Certifying the spin gap of an open sawtooth chain of 4 triangles in the attractive Hubbard model

The nine sites have one orbital each, and the 12 bonds are 1–2–3–4–5, 1–6, 2–6, 2–7, 3–7, 3–8, 4–8, 4–9 and 5–9. The Hamiltonian is H = −t Σ hᵢⱼ + U Σ nᵢ↑nᵢ↓, where hᵢⱼ = Σσ (c†ᵢσ cⱼσ + h.c.) hops along a bond. Here t = 1 and U = −4, so energies are in units of t.

For five electrons in this finite lattice model, E(S) is the lowest energy with total spin S. Which spin lies lowest, and by how much?

Bounds are rounded outwards (lower ones down, upper ones up). Gaps and percentages come from the rounded numbers.

The one-electron levels are −2.9474, −2.1701, −1.1593, −0.3111, 1 (twice), 1.2859, 1.4812 and 1.8208, so five free electrons leave an open shell, with one in the orbital at −1.1593. Site by site, the frontier orbital is (0.40, 0.06, −0.42, 0.06, 0.40, 0.40, −0.30, −0.30, 0.40) at −1.1593.

S | multiplets | free electrons | E(S) ≤ (numerical eigenvector)
1/2 | 1,890 | −11.39 | −15.380
3/2 | 1,008 | −9.54 | −11.916
5/2 | 126 | −5.59 | −5.587

The trial states suggest Δ = E(3/2) − E(1/2) ≈ 3.464, but a positive lower bound on Δ needs a lower bound on E(3/2) above −15.380. We minimize ⟨H⟩ over moments for which ⟨A†B⟩ is a positive semidefinite matrix, and verify the dual solution in interval arithmetic. The sector enters as ⟨A†Z⟩ = 0 for Z = Σnᵢ − 5 and the total Sᶻ − S and S⁺, which annihilate a multiplet's top state. Operators that lead to an impossible sector are set to annihilate the state. Moments are averaged over the eight permutations of the sites that preserve H. Rung 0 draws A and B from 1, cᵢσ, nᵢ, nᵢ↑nᵢ↓, cᵢ↑cᵢ↓ and the spins Sᵢ, and each later rung adds a family, all together with adjoints, spin-rotated images and i ↔ j.

rung | added | moments | seconds | E(1/2) ≥ | E(3/2) ≥ | Δ ≥ | Δ ≤
0 | – | 169 and 169 | 0.1 | −19.395 | −13.536 | 1.844 | 7.479
1 | nᵢ↓cᵢ↑ on the 9 sites | 239 and 239 | 0.2 | −16.127 | −12.472 | 2.908 | 4.211
2 | c†ⱼ↓cᵢ↑cᵢ↓ on the 12 bonds | 564 and 564 | 0.5 | −15.829 | −12.195 | 3.185 | 3.913
3 | nᵢcⱼ↑ on the 12 bonds | 1039 and 1039 | 1.8 | −15.522 | −11.975 | 3.405 | 3.606
4 | c†ᵢσ cⱼσ′ and cᵢσ cⱼσ′ on the 12 bonds | 1451 and 1451 | 4.4 | −15.511 | −11.956 | 3.424 | 3.595
5 | c†ₖ↓cᵢ↑cᵢ↓ on the 12 pairs i, k two bonds apart | 2006 and 2006 | 9.4 | −15.484 | −11.945 | 3.435 | 3.568
6 | nᵢcₖ↑ on the 12 pairs i, k two bonds apart | 2489 and 2489 | 19 | −15.460 | −11.934 | 3.446 | 3.544
7 | Sᶻᵢcⱼ↑ + S⁻ᵢcⱼ↓ on the 12 bonds | 3435 and 3435 | 42 | −15.417 | −11.921 | 3.459 | 3.501

Rung 0 is the first to prove Δ > 0, and the last bracket is 1.2% as wide as the expected gap. For the other spins, a certified diagonalization gives E(5/2) ≥ −5.588. So the ground state is a doublet, and these bounds put every other spin at least 3.459 higher. Here the sectors are small enough for verified Cholesky factorizations of H − E. With the numerical eigenvectors they give −15.3807 ≤ E(1/2) ≤ −15.3806 and −11.9169 ≤ E(3/2) ≤ −11.9168, so 3.4637 ≤ Δ ≤ 3.4639. The differences of each rung's two lower bounds, 3.655, 3.634, 3.547, 3.555, 3.539, 3.526 and 3.496 from rung 1 on, are only estimates. At rung 5, a rotation-invariant mixture with only ⟨S²⟩ ≥ 15/4 has 965 moments and gives E(3/2) ≥ −14.621, a loss of 2.676. Keeping Sᶻ = 3/2 but dropping the condition on S⁺ gives −11.945, with no loss at these digits.

Some uncertified moments at rung 7, beside the symmetry-averaged trial states', are:

moment | S = 1/2, optimum | S = 1/2, trial | S = 3/2, optimum | S = 3/2, trial
⟨Sᶻ₁⟩ | 0.056 | 0.057 | 0.175 | 0.175
⟨Sᶻ₂⟩ | 0.045 | 0.041 | 0.142 | 0.142
⟨Sᶻ₃⟩ | 0.092 | 0.096 | 0.129 | 0.128
⟨Sᶻ₇⟩ | 0.047 | 0.047 | 0.193 | 0.194
⟨h₁₂⟩ | 0.953 | 0.972 | 0.631 | 0.632
⟨h₁₆⟩ | 0.866 | 0.877 | 0.825 | 0.825
⟨h₂₃⟩ | 0.800 | 0.794 | 0.720 | 0.720
⟨h₂₇⟩ | 0.725 | 0.714 | 0.795 | 0.796
⟨h₃₇⟩ | 0.767 | 0.763 | 0.882 | 0.884
electrons per orbital at −2.9474 | 1.875 | 1.875 | 1.889 | 1.891
electrons per orbital at −2.1701 | 1.799 | 1.816 | 0.996 | 0.994
electrons per orbital at −1.1593 | 0.937 | 0.946 | 0.991 | 0.991
electrons per orbital at −0.3111 | 0.077 | 0.061 | 0.977 | 0.979
electrons per orbital at 1.0000 | 0.066 | 0.063 | 0.012 | 0.011

For other values of U the first rungs give these lower bounds on Δ.

U | E(1/2) ≤ | E(3/2) ≤ | difference | rung 1 | rung 2 | rung 3 | rung 4 | rung 5 | rung 6
−8 | −21.465 | −15.208 | 6.257 | 5.172 | 5.647 | 6.100 | 6.144 | 6.163 | 6.187
−2 | −13.079 | −10.576 | 2.503 | 2.310 | 2.418 | 2.487 | 2.494 | 2.497 | 2.500
1 | −10.763 | −9.130 | 1.633 | 1.589 | 1.616 | 1.629 | 1.631 | 1.631 | 1.632
2 | −10.248 | −8.795 | 1.453 | 1.318 | 1.396 | 1.440 | 1.447 | 1.449 | 1.451
4 | −9.487 | −8.291 | 1.196 | 0.850 | 1.017 | 1.152 | 1.170 | 1.179 | 1.187
8 | −8.612 | −7.703 | 0.909 | 0.240 | 0.447 | 0.782 | 0.828 | 0.846 | 0.871
16 | −7.879 | −7.206 | 0.673 | −0.325 | −0.168 | 0.437 | 0.512 | 0.532 | 0.583